Josephson array at offset charge 2/5 on the plane of coupled ladders: moment bootstrap

On the infinite plane of coupled ladders (a square lattice whose horizontal bonds are, column by column, rungs and links), each site has a phase θ and an integer charge n = −i∂/∂θ. A site has 2 leg bonds, 1 rung bond and 1 link bond. With ν = n − 2/5 and θ_ij = θ_i − θ_j,
H = ½ Σ ν_i² − 0.05 Σ_leg cos θ_ij − 0.1 Σ_rung cos θ_ij − 0.025 Σ_link cos θ_ij.
Bound the ground-state energy per site, e.

Bounds and proved ranges are rounded outwards (lower ends down, upper ends up). Gaps come from the rounded bounds.

A first lower bound is an uncertainty relation. Let C + iS = 0.05 Σ_leg exp i(θ − θ_j) + 0.1 exp i(θ − θ_rung) + 0.025 exp i(θ − θ_link) around a site, so that C² + S² ≤ 0.050625. For A = ν − i(0.9)S, A†A ≥ 0 reads ν² ≥ 0.9C − 0.81S². A site's energy is at least ½ν² − ½C ≥ 0.405C² − 0.05C − 6561/320000, so e ≥ −0.023. Using instead ν² ≥ 0.16 and C ≤ 0.225 gives −0.0325.

Trial states give the upper bounds 0.07849 from a mean-field product with ⟨n⟩ = 0.10 and |⟨exp iθ⟩| = 0.35; 0.07597 from a product of clusters of 4 sites.

The bootstrap works with the moments of a large periodic lattice's ground state, which stays a ground state when averaged over the space group, complex conjugation and the global phase. Let 1 be a neighbour of site 0 across a leg bond, 2 be a neighbour across a rung bond and 3 be a neighbour across a link bond, with a prime for another such neighbour, and average over the choices. Products are Weyl-ordered. Then
e = ½⟨ν²⟩ − 0.05⟨cos(θ₀ − θ₁)⟩ − 0.05⟨cos(θ₀ − θ₂)⟩ − 0.0125⟨cos(θ₀ − θ₃)⟩.
Minimizing this under constraints that the ground state obeys gives a lower bound. For any operators O, the matrix ⟨O†O′⟩ is positive (positivity), and ⟨[H, O]⟩ = 0 (stationarity). As no O can lower the energy, the matrix G(O, O′) = ½⟨O†[H, O′] + O′†[H, O]⟩ is positive too (stability). For example,
⟨[H, ν₀ exp i(θ₀ − θ₁)]⟩ = −0.025 − 0.025⟨cos(θ₁ − θ₁′)⟩ − 0.05⟨cos(θ₁ − θ₂)⟩ − 0.0125⟨cos(θ₁ − θ₃)⟩ − ⟨ν₀ν₁ cos(θ₀ − θ₁)⟩ + ⟨ν₀² cos(θ₀ − θ₁)⟩ + 0.025⟨cos(2θ₀ − 2θ₁)⟩ + 0.025⟨cos(2θ₀ − θ₁ − θ₁′)⟩ + 0.05⟨cos(2θ₀ − θ₁ − θ₂)⟩ + 0.0125⟨cos(2θ₀ − θ₁ − θ₃)⟩ = 0
⟨[H, ν₀ exp i(θ₀ − θ₂)]⟩ = −0.05 − 0.05⟨cos(θ₁ − θ₂)⟩ − 0.0125⟨cos(θ₂ − θ₃)⟩ − ⟨ν₀ν₂ cos(θ₀ − θ₂)⟩ + ⟨ν₀² cos(θ₀ − θ₂)⟩ + 0.05⟨cos(2θ₀ − 2θ₂)⟩ + 0.05⟨cos(2θ₀ − θ₁ − θ₂)⟩ + 0.0125⟨cos(2θ₀ − θ₂ − θ₃)⟩ = 0
G(exp(iθ), exp(iθ)) = 1/2 + ⟨ν⟩
G(exp(−iθ), exp(−iθ)) = 1/2 − ⟨ν⟩
G(exp i(θ₀ − θ₁), exp i(θ₀ − θ₁)) = 1

The first rung is positivity for the operators 1, ν₀, and ν_j and exp ±iθ_0j for the 4 neighbours j of site 0. Later rungs add stationarity and stability, which grow with the moments in use, and these groups of operators (not counting any that the first rung has):
phases (25 operators): exp iθ within three steps
far (32 operators): ν and exp iθ_ij on bonds with an end within one step
two-step (28 operators): exp iθ_ik for two-step paths ijk that contain site 0
doubles (44 operators): exp 2iθ_ij on bonds at site 0, and exp ±i(θ_ji + θ_jk) for paths ijk that contain site 0
kicks (52 operators): exp iθ_i times 1, ν_i, ν_j or exp iθ_ij, and adjoints, on the same bonds
currents (16 operators): ν_i exp ±iθ_ij there
integers: ⟨O†N(N − 1)O′⟩ is positive for phase factors O, as N = n₀ or n₀ + n_j is a whole number
Each dual certificate is checked in interval arithmetic. Its residual is controlled by a priori bounds from ⟨ν²⟩ ≤ 0.39, which holds because e is at most the energy of n = 0.

Each row keeps the earlier constraints. Where there was a choice, the first column shows the gap that each candidate would leave, and the best was taken. Gaps to 0.07597 are relative to the best trial state's gain over the state n = 0, which is 0.08 − 0.07597 = 0.00403.
gap if added | added | moments | largest matrix | e ≥ | gap | seconds (other candidates excluded)
– | first rung | 33 | 14 | −0.01506 | 2259% | 0.02
phases 2259%, far 2220%, two-step 2116%, doubles 2097%, kicks 2010%, currents 2012%, integers 660%, stationarity 2259%, stability 2259% | integers | 179 | 14 | 0.04938 | 660% | 0.05
phases 633%, far 614%, two-step 495%, doubles 563%, kicks 226%, currents 206%, stationarity 591%, stability 660% | currents | 194 | 30 | 0.06766 | 206% | 0.08
phases 191%, far 194%, two-step 163%, doubles 188%, kicks 191%, stationarity 163%, stability 206% | two-step | 692 | 58 | 0.06941 | 163% | 0.5
phases 163%, far 154%, doubles 153%, kicks 163%, stationarity 133%, stability 163% | stationarity | 692 | 58 | 0.07062 | 133% | 0.6
phases 133%, far 124%, doubles 116%, kicks 126%, stability 133% | doubles | 1167 | 102 | 0.07128 | 116% | 2
phases 116%, far 107%, kicks 116%, stability 116% | far | 1625 | 134 | 0.07164 | 107% | 5
phases 107%, kicks 107%, stability 107% | phases | 1644 | 134 | 0.07164 | 107% | 5
kicks 107%, stability 107% | kicks | 1698 | 134 | 0.07164 | 107% | 6
– | stability | 1969 | 134 | 0.07164 | 107% | 7
The last rung has 144 stationarity equations. Its gap is 1986% without integers, 146% without stationarity, 145% without currents, 119% without two-step, 117% without doubles, 116% without far and still 107% without any one of phases, kicks or stability.

Some optimal moments of the first and last rungs follow. They are uncertified, and quantities at an optimum use their unrounded values. Extremizing a moment on the last rung, with the energy held below the best trial state's, proves a range for it. A dash marks a first-rung moment that isn't in e, or a range that wasn't calculated.
moment | first rung | last rung | proved range
⟨ν⟩ | – | −0.22 | −0.40 to −0.05
⟨ν²⟩ | 0.027 | 0.204 | 0.167 to 0.240
⟨cos(θ₀ − θ₁)⟩ | 0.24 | 0.26 | 0.04 to 0.39
⟨cos(θ₀ − θ₂)⟩ | 0.264 | 0.283 | –
⟨cos(θ₀ − θ₃)⟩ | 0.236 | 0.240 | –
⟨ν₀ν₁⟩ | – | 0.027 | –
⟨cos(2θ₀ − 2θ₁)⟩ | – | 0.002 | –
The bounds leave open whether the mean charge ⟨n⟩ = ⟨ν⟩ + 2/5 is exactly 0. In all, 0.07164 ≤ e ≤ 0.07597.

With integers, currents, two-step, stationarity and doubles added, at other Josephson couplings:
factor | e ≥ | trial state's e | ⟨ν⟩
1/4 | 0.0797546 | 0.0797561 | −0.40001 to −0.39996
1/2 | 0.079000 | 0.079027 | −0.4001 to −0.3978
2 | 0.028 | 0.044 | −0.32 to 0.16
4 | −0.084 | −0.054 | −0.29 to 0.25